Confining the equilibrium size of ¹A₂″ in two electrons on five charges 1/2 (trigonal bipyramid)

Two electrons move in the continuum around fixed point charges: X(1) and X(2) are the poles of a trigonal bipyramid with every edge R, and X(3), X(4) and X(5) go round its equator. In atomic units Ĥ = h₁ + h₂ + 1/r₁₂ + C/R, with h = −∇²/2 − (1/2)/r_X(1) − (1/2)/r_X(2) − (1/2)/r_X(3) − (1/2)/r_X(4) − (1/2)/r_X(5). Here C/R is the centres' exact repulsion, so C is 9·(1/4)/1 + (1/4)/1.633 ≈ 2.403. The point group is D3h, with X(1) at (0, 0, 0.82)R and X(3) at (0.58, 0, 0)R and the others placed by symmetry. E(R) is the lowest level in ¹A₂″ (transforming like z). Where is its minimum, with the shape held fixed?

Bounds are rounded outwards (lower ones down, upper ones up), C is rounded down in the bound for small R, and each chord's constant term comes from its rounded slope. Gaps and percentages come from the printed numbers, and the gaps are rounded up.

At each size, h is replaced by certified lower bounds on its levels, and 1/r₁₂ by the smaller (Q r₁₂ Q)⁻¹ on a set Q of orbital pairs. That is Bazley's lower bound on E, and it also gives a ρ below the next level. A normalized ψ of K correlated Gaussians gives the upper bound λ, with residual r = (Ĥ − λ)ψ. For a shift c that makes Ĥ + c positive, (Ĥ − E)(Ĥ − ρ)/(Ĥ + c) ≥ 0. This weighted form of Temple's inequality puts E within the gap μ(ρ + c)/(ρ − λ) of λ, for a certified μ ≥ ⟨r|(Ĥ + c)⁻¹|r⟩, rounded up far enough to cover the rounding of λ. An uncertified scan with a small basis locates the well and guides the choice of sizes. At R = 3.95, where ρ = −0.265 and c = 1.362:

K | λ | weighted gap
8 | −0.3690 | 0.00464·1.097/0.1040 ≤ 0.0490
16 | −0.3707 | 0.00106·1.097/0.1057 ≤ 0.0111
32 | −0.37110 | 0.000156·1.097/0.10610 ≤ 0.00162
64 | −0.371155 | 2.08×10⁻⁵·1.097/0.106155 ≤ 0.000215
128 | −0.3711622 | 3.85×10⁻⁶·1.097/0.1061622 ≤ 0.0000398

The well's lowest upper bound is U = −0.3711622, at R = 3.95. Other sizes, each with its own c, can do with fewer Gaussians where they lie well above that:

R | Bazley | ρ | K | λ | weighted gap | best lower bound L | seconds
1.5 | −0.0986 | 0.052 | 8 | −0.083 | 0.00816·2.55/0.135 ≤ 0.155 | −0.0986 | 18
2.9 | −0.3626 | −0.239 | 32 | −0.35277 | 0.000185·1.363/0.11377 ≤ 0.00222 | −0.35499 | 26
3.65 | −0.3768 | −0.260 | 128 | −0.3702082 | 2.43×10⁻⁶·1.152/0.1102082 ≤ 0.0000255 | −0.3702337 | 110
3.85 | −0.3768 | −0.263 | 128 | −0.3710828 | 2.60×10⁻⁶·1.103/0.1080828 ≤ 0.0000266 | −0.3711094 | 130
3.95 | −0.3767 | −0.265 | 128 | −0.3711622 | 3.85×10⁻⁶·1.097/0.1061622 ≤ 0.0000398 | −0.3712020 | 130
4.02 | −0.3761 | −0.265 | 128 | −0.3710988 | 2.38×10⁻⁶·1.088/0.1060988 ≤ 0.0000245 | −0.3711233 | 120
4.22 | −0.3749 | −0.266 | 128 | −0.3704532 | 2.27×10⁻⁶·1.055/0.1044532 ≤ 0.0000230 | −0.3704762 | 140
5 | −0.3669 | −0.285 | 64 | −0.363720 | 2.11×10⁻⁵·0.815/0.078720 ≤ 0.000219 | −0.363939 | 46
8.5 | −0.3219 | −0.275 | 8 | −0.3195 | 0.00254·0.803/0.0445 ≤ 0.0459 | −0.3219 | 13
18 | −0.2744 | −0.213 | 8 | −0.2727 | 0.00169·1.144/0.0597 ≤ 0.0324 | −0.2744 | 32
38 | −0.2645 | −0.265 | 8 | −0.2598 | no bound | −0.2645 | 25

Scaling lengths by R turns R²Ĥ into a kinetic energy plus R times a fixed potential, so R²E is concave and lies above its chords. Between sizes a and b, R²(E − U) is therefore at least its own chord less |U|(R − a)(b − R). Give each size with L > U the reach w = R√((L − U)/|U|), rounded down. By Cauchy–Schwarz, E stays above U between two sizes whose reaches add up to more than the step between them:

R | L − U | w | w + next w, against the step
1.5 | 0.2725622 | 1.28 | 1.885 > 1.4
2.9 | 0.0161722 | 0.605 | 0.787 > 0.75
3.65 | 0.0009285 | 0.182 | 0.2279 > 0.2
3.85 | 0.0000528 | 0.0459 | —
3.95 | −0.0000398 | no reach | —
4.02 | 0.0000389 | 0.0411 | 0.2221 > 0.2
4.22 | 0.0006860 | 0.181 | 0.878 > 0.78
5 | 0.0072232 | 0.697 | 3.787 > 3.5
8.5 | 0.0492622 | 3.09 | 12.28 > 9.5
18 | 0.0967622 | 9.19 | 29.49 > 20
38 | 0.1066622 | 20.3 | —

For small R, uniting the centres and dropping the electrons' repulsion (1s², charge 5/2) gives E ≥ −6.25 + 2.403/R, which is at least −0.25 up to R = 0.4. Its reach there is 0.228, and 1.508 > 1.1 joins it to R = 1.5. For large R, the lowest level of h is above −0.1777 at R = 38 and never falls on stretching (Lieb and Simon), so from there on E ≥ −0.3554 > U. Over all R, then, E is lowest between R = 3.85 and 4.02 (±2.2%). The chords there, rounded down to R²E ≥ 5.6992709 − 2.9091013R and 5.8225496 − 2.9403111R, keep E above −0.371227 and −0.371205, so that minimum is in [−0.371227, −0.3711622]. The minimum is between 0.1211622 and 0.121227 below separated centres with one 1s electron on a charge 1/2 and one 1s electron on another charge 1/2 (−1/8 − 1/8 = −0.25), a depth known to ±0.027%. Other ways of breaking up, or of changing shape, may lie lower. Bazley's bounds alone first exceed U at R = 2.9 and 5, going outwards.